Error bounds on the quadrupole moment Θ_xx of [CH₂CHCHCHCHCH₂]⁻

C₆H₈⁻ is the planar all-trans zigzag CH₂–CH–CH–CH–CH–CH₂, numbered 1 to 6 in that order. Its chain bonds lie in the yz plane at ±30° to +y, with the even atoms towards +z, and all its angles are 120°. Its bonds, and their symmetric copies, are C1–C2 = 1.40, C2–C3 = 1.42, C3–C4 = 1.42 and C–H = 1.09 Å. Ĥ is the Coulomb Hamiltonian of 7 π electrons (38 more are frozen) in 6 orbitals: π₁² π₂² π₃² π₄¹ of Hartree–Fock (ROHF) in cc-pVDZ, and the 2 virtual π combinations closest to the STO-3G space. Its rounded integrals define a finite-basis problem, not the continuum one. Energies are in mEh, with totals counted from E(ROHF) = −231.760 Eh. The spin-averaged Fock levels are π₁ −268 (25% each on C3 and C4), π₂ −202 (24% each on C2 and C5), π₃ −87 (27% each on C1 and C6), π₄ 150 (23% each on C3 and C4), π₅ 482 (29% each on C2 and C5) and π₆ 590 (24% each on C3 and C4). Percentages are uncertified weights of orbitals on atoms and, below, of vectors in excitations i → a of the ROHF determinant (only the largest are listed).

ψ is the lowest of 105 ²Bg states (in C₂h), and A is the quadrupole moment Θ_xx, ½Σq(3x² − r²) over all charges q, about the centre of nuclear charge (in ea₀²). Operators are projected on these states. Atomic orbitals are the valence STO-3G functions, projected on the active orbitals and Löwdin-orthogonalized. Enclose ⟨A⟩ in ψ from the means E, a and standard deviations σ, Δ of Ĥ, A in trial states φ: Ritz vectors in the Hartree–Fock determinant's Krylov spaces. A sharp floor under the second level may be used. Bounds are rounded outwards. Widths are taken from the printed bounds; other table entries, intermediate steps and diagnostics use unrounded values.

As an exception, ratios quoted in the text come from the printed numbers. Bounds on sin θ and the margin after ± are rounded up, and the worst-case cos θ down.

The one-electron matrix of A has the rounded eigenvalues −0.9, 0.2, 4.9, 5.37, 15.48, 15.68, and the nuclei and frozen electrons add −41.35. Filling the unrounded ones from either end with 4 up spins and 3 down spins gives A₋ = −27.6 ≤ A ≤ A₊ = 36.6. Shell by shell, ROHF gives −41.347 (nuclei and frozen electrons) + 2×2.983 (π₁) + 2×8.991 (π₂) + 2×8.549 (π₃) + 7.139 (π₄) ≈ 6.84. The determinant's Δ² = 2×5.19² (π₃ → π₅) + 5.90² (π₂ → π₄) + 4.58² (π₄ → π₆) + 2×1.57² (π₂ → π₆) + 2×0.948² (π₁ → π₅) ≈ 10.8², and its σ² = 187² is 14% π₁ π₂ → π₅ π₆, 9.3% π₂² → π₅² and 8.8% π₂ π₃ → π₄ π₅. The second ²Bg level (60% π₂ → π₄), rounded down, is β = 142. A verified Cholesky factorization of Ĥ − β plus a rank-one term proves that only ψ lies below it (this step needs the whole matrix, and is not timed below).

Write ψ = φ cos θ + χ sin θ, with χ ⊥ φ. Any admixture of levels above β adds to the spread of φ's energy, so (Temple, Eckart) tan θ ≤ σ/(β − E), which for Krylov 2 is 61.53/(142 + 41.4): at worst, sin θ = 0.319 and cos θ = 0.9477. If B ⪰ 0 has mean b in φ, Cauchy–Schwarz gives ⟨B⟩ ≥ ⟨ψ|B|φ⟩²/b ≥ (b cos θ − Δ sin θ)²/b for a positive bracket (Weinhold). Here a = 6.78 and Δ = 9.474. For B = A + 27.6 the bracket is 34.38×0.9477 − 9.474×0.319 = 29.56, so ⟨A⟩ ≥ −27.6 + 29.56²/34.38 ≈ −2.2. For B = 36.6 − A the bracket is 29.82×0.9477 − 9.474×0.319 = 25.24, so ⟨A⟩ ≤ 36.6 − 25.24²/29.82 ≈ 15.3. Without Δ, the bound a ± (A₊ − A₋) sin θ = 6.78 ± 20.5 is 2.3 times as wide.

The same steps for each trial state, with the milliseconds taken to find it, give:
φ | dimension | ms | E | σ | a | Δ | sin θ ≤ | lower | upper
ROHF | 1 | <0.1 | 0.0 | 187 | 6.84 | 10.8 | 0.796 | −23.3 | 33.7
Krylov 2 | 2 | 0.2 | −41.4 | 61.5 | 6.78 | 9.47 | 0.319 | −2.2 | 15.3
Krylov 4 | 4 | 0.3 | −45.7 | 17.4 | 6.18 | 9.07 | 0.0922 | 4.2 | 8.1
Krylov 6 | 6 | 0.4 | −46.4 | 7.01 | 5.69 | 9.05 | 0.0372 | 4.9 | 6.5
Krylov 8 | 8 | 0.5 | −46.4 | 2.39 | 5.71 | 9.05 | 0.0127 | 5.47 | 5.95
Krylov 12 | 12 | 0.7 | −46.4 | 0.0937 | 5.749 | 9.04 | 0.000498 | 5.739 | 5.758

The ROHF value, 6.8365, is first excluded by Krylov 6, and Krylov 12 proves that correlation in this space lowers ⟨A⟩ by 1.078 to 1.098 ea₀². ⟨A⟩ is positive, as Krylov 4 is the first to prove. The width at Krylov 12 is 1.7% of 1.09, the distance from ROHF's 6.84 to the uncertified true 5.75.

Diagonalization (uncertified) gives E₀ = −46.44 and ⟨A⟩ = 5.7492, and locates the slack. For some of the trial states, the table compares the bound on sin θ that an exact E₀ would allow with the true value, and then shows what the error χ is made of and how much it changes ⟨A⟩:
φ | E − E₀ | Eckart's √((E − E₀)/(β − E₀)) | true sin θ | χ | unsigned cosine of χ and (A − a)φ | linear term, sin 2θ ⟨χ, Aφ⟩ | ⟨A⟩ − a
Krylov 2 | 5.1 | 0.17 | 0.11 | 79% singles | 0.49 | −1.0 | −1.0
Krylov 4 | 0.70 | 0.061 | 0.054 | 89% singles | 0.43 | −0.42 | −0.43
Krylov 6 | 0.076 | 0.021 | 0.015 | 81% singles | 0.21 | 0.057 | 0.057
Krylov 8 | 0.0072 | 0.0062 | 0.0040 | 68% singles | 0.57 | 0.041 | 0.041
Krylov 12 | 1.1×10⁻⁵ | 0.00024 | 0.00015 | 72% singles | 0.14 | 0.00037 | 0.00037

At Krylov 4, the bound on sin θ is 1.7 times the truth: it allows for an error only 188 above E₀, while the root-mean-square excitation is 319.

With Krylov 12's sin θ ≤ 0.000498, other observables are bounded too:
observable | range | ROHF | a | Δ | lower | upper
spin population of C2, n↑ − n↓ on that atom for the largest S_z, averaged over its C₂h images | [−1, 1] | 0.0717 | −0.00239 | 0.311 | −0.00271 | −0.00208
C3–C4 π bond order, ½(u†v + v†u) summed over spin, for their atomic p_x orbitals u and v | [−1, 1] | 0.5941 | 0.57697 | 0.391 | 0.57658 | 0.57736

Varying C1–C2, with new orbitals, Krylov 12 gives:
C1–C2 | β − E | σ | sin θ ≤ | range | a | Δ | lower | upper
1.20 Å | 245 | 0.0864 | 0.000353 | [−22.2, 35.4] | 4.815 | 8.22 | 4.808 | 4.821
1.40 Å | 188 | 0.0937 | 0.000498 | [−27.6, 36.6] | 5.749 | 9.04 | 5.739 | 5.758
1.50 Å | 167 | 0.149 | 0.000893 | [−30.5, 37.5] | 6.130 | 9.37 | 6.113 | 6.147
1.70 Å | 139 | 0.392 | 0.00283 | [−36.4, 39.7] | 6.76 | 9.88 | 6.69 | 6.82

So ⟨A⟩ rises at each step from 1.20 Å to 1.70 Å.